Counting the levels of a Coulomb-plus-logarithmic potential for bottom–charm mesons

In the continuum in three dimensions, H = −0.4∇² + V(r), in GeV and GeV⁻¹, for a reduced mass of 1.25, with V(r) = −0.1/r + 0.6 ln r. For E = 1.6, 1.4 and 1.2, limit the number N(ℓ) of levels below E with angular momentum ℓ, and the total Σ(2ℓ + 1)N(ℓ).

Limits and their constants are rounded outwards to the digits shown (lower ones down, upper ones up), before being turned into whole counts. The tables' limits and the percentages come from the printed numbers.

In t = ln r, N(ℓ) counts the levels of −d²/dt² − q below −λ², where λ = ℓ + ½ and q = r²(E − V)/0.4. At E = 1.6, q = 0.25r + 4r² − 1.5r² ln r, which peaks at r ≈ 8.8 and vanishes at 14.6. As q ≤ 59.35 ≤ 8.5², only ℓ ≤ 7 can count (Hardy). Each nodal interval needs its own share of ∫q₊^p dt, where q₊ = max(q, 0) (Bargmann for p = 1, otherwise Glaser–Martin–Grosse–Thirring):
∫q₊ dt ≈ 81.291, times 1/2, gives N ≤ 40.65/λ
∫q₊² dt ≈ 3271.46, times 3/16, gives N ≤ 613.4/λ³
∫q₊⁴ dt ≈ 7975000, times 945/8192, gives N ≤ 920000/λ⁷
∫√q₊ dt ≈ 16.223, times 2/π, gives N ≤ 10.33, as V is monotonic (Calogero–Cohn)
Solvable wells in t, with y ∝ r^b, give both limits. Morse's c + A(2y − y²) has ⌈(√A − √(λ² − c))/|b| − ½⌉ levels. Pöschl and Teller's c + Ay/(1 + y)² has ⌈(√(A + b²/4) − 2√(λ² − c))/b − ½⌉ levels. A negative count means none. Interval arithmetic proves:
(a) Aimed at ℓ = 0, y = (r/8.8)^(3/2) allows q ≥ −0.23 + 59(2y − y²), so N ≥ ⌈4.620 − 2√(λ² + 0.23)/3⌉.
(b) Aimed at ℓ = 5, y = (r/8)⁴ allows q ≤ 22.39 + 172y/(1 + y)², so N ≤ ⌈2.817 − √(λ² − 22.39)/2⌉ for λ² > 22.39.
(c) Aimed at ℓ = 0, y = r/8.8 allows q ≤ 60(2y − y²), so N ≤ ⌈7.246 − λ⌉.
The table has the three integral limits that depend on λ, which are to be rounded down, and the lettered ones, which are to be rounded up. Then come the range that all the limits prove, Calogero and Cohn's included, and the true N from a validated node count.
ℓ | p=1 | p=2 | p=4 | (a) | (b) | (c) | proved | N
0 | 81.3 | 4910 | 118000000 | 4.15 | none | 6.75 | 5–7 | 5
1 | 27.1 | 182 | 53900 | 3.57 | none | 5.75 | 4–6 | 4
2 | 16.3 | 39.3 | 1510 | 2.92 | none | 4.75 | 3–5 | 4
3 | 11.7 | 14.4 | 143 | 2.26 | none | 3.75 | 3–4 | 3
4 | 9.04 | 6.74 | 24.7 | 1.60 | none | 2.75 | 2–3 | 2
5 | 7.40 | 3.69 | 6.05 | 0.93 | 1.42 | 1.75 | 1–2 | 2
6 | 6.26 | 2.24 | 1.88 | 0.27 | 0.59 | 0.75 | 1 | 1
7 | 5.42 | 1.46 | 0.69 | −0.40 | −0.09 | −0.25 | 0 | 0
The total, 111, is bracketed by 5 + 12 + 15 + 21 + 18 + 11 + 13 = 95 and 7 + 18 + 25 + 28 + 27 + 22 + 13 = 140. For ℓ ≤ 7, Bargmann alone allows 630, and all the integrals 260. Numerically, as λ rises from ½, N drops at λ ≈ 1.046, 2.606, 4.107, 5.567 and 6.998. These have Σλ ≈ 20.324 and Σλ³ ≈ 603.35, which are 50% and 98% of their Lieb–Thirring limits, 40.65 and 613.4.

At E = 1.4, q = 0.25r(1 + 14r − 6r ln r), which peaks at r ≈ 6.3 and vanishes at 10.5. As q ≤ 30.92 ≤ 6.5², only ℓ ≤ 5 can count. The integrals are about 42.477, 889.89, 588630 and 11.7808, so N ≤ 21.24/λ, 166.9/λ³, 67910/λ⁷ and 7.50.
(a) Aimed at ℓ = 4, y = (r/6.3)^(5/4) allows q ≥ −10.12 + 41(2y − y²), so N ≥ ⌈4.622 − 4√(λ² + 10.12)/5⌉.
(b) Aimed at ℓ = 0, y = (r/6.3)^(3/2) allows q ≥ −0.12 + 31(2y − y²), so N ≥ ⌈3.211 − 2√(λ² + 0.12)/3⌉.
(c) Aimed at ℓ = 4, y = (r/6)⁴ allows q ≤ 14.05 + 72y/(1 + y)², so N ≤ ⌈1.680 − √(λ² − 14.05)/2⌉ for λ² > 14.05.
(d) Aimed at ℓ = 0, y = r/6.3 allows q ≤ 31(2y − y²), so N ≤ ⌈5.068 − λ⌉.
ℓ | p=1 | p=2 | p=4 | (a) | (b) | (c) | (d) | proved | N
0 | 42.5 | 1340 | 8700000 | 2.04 | 2.80 | none | 4.57 | 3–5 | 3
1 | 14.2 | 49.5 | 3980 | 1.80 | 2.18 | none | 3.57 | 3–4 | 3
2 | 8.50 | 10.7 | 112 | 1.38 | 1.52 | none | 2.57 | 2–3 | 2
3 | 6.07 | 3.90 | 10.6 | 0.83 | 0.86 | none | 1.57 | 1–2 | 1
4 | 4.72 | 1.84 | 1.82 | 0.21 | 0.20 | 0.44 | 0.57 | 1 | 1
5 | 3.87 | 1.01 | 0.45 | −0.47 | −0.47 | −0.33 | −0.43 | 0 | 0
The total, 38, is bracketed by 3 + 9 + 10 + 7 + 9 = 38 and 5 + 12 + 15 + 14 + 9 = 55.

At E = 1.2, q = 0.25r + 3r² − 1.5r² ln r, which peaks at r ≈ 4.6 and vanishes at 7.55. As q ≤ 16.2 ≤ 4.5², only ℓ ≤ 3 can count. The integrals are about 22.342, 244.95, 44449 and 8.5933, so N ≤ 11.18/λ, 45.93/λ³, 5128/λ⁷ and 5.48.
(a) Aimed at ℓ = 0, y = (r/4.6)^(3/2) allows q ≥ −0.03 + 16(2y − y²), so N ≥ ⌈13/6 − 2√(λ² + 0.03)/3⌉.
(b) Aimed at ℓ = 2, y = (r/4.1)³ allows q ≤ 3.32 + 56y/(1 + y)², so N ≤ ⌈2.045 − 2√(λ² − 3.32)/3⌉ for λ² > 3.32.
(c) Aimed at ℓ = 0, y = r/4.2 allows q ≤ 17(2y − y²), so N ≤ ⌈3.624 − λ⌉.
ℓ | p=1 | p=2 | p=4 | (a) | (b) | (c) | proved | N
0 | 22.4 | 368 | 657000 | 1.81 | none | 3.13 | 2–4 | 2
1 | 7.46 | 13.7 | 301 | 1.16 | none | 2.13 | 2–3 | 2
2 | 4.48 | 2.94 | 8.41 | 0.49 | 0.91 | 1.13 | 1 | 1
3 | 3.20 | 1.08 | 0.80 | −0.17 | 0.06 | 0.13 | 0 | 0
The total, 13, is bracketed by 2 + 6 + 5 = 13 and 4 + 9 + 5 = 18.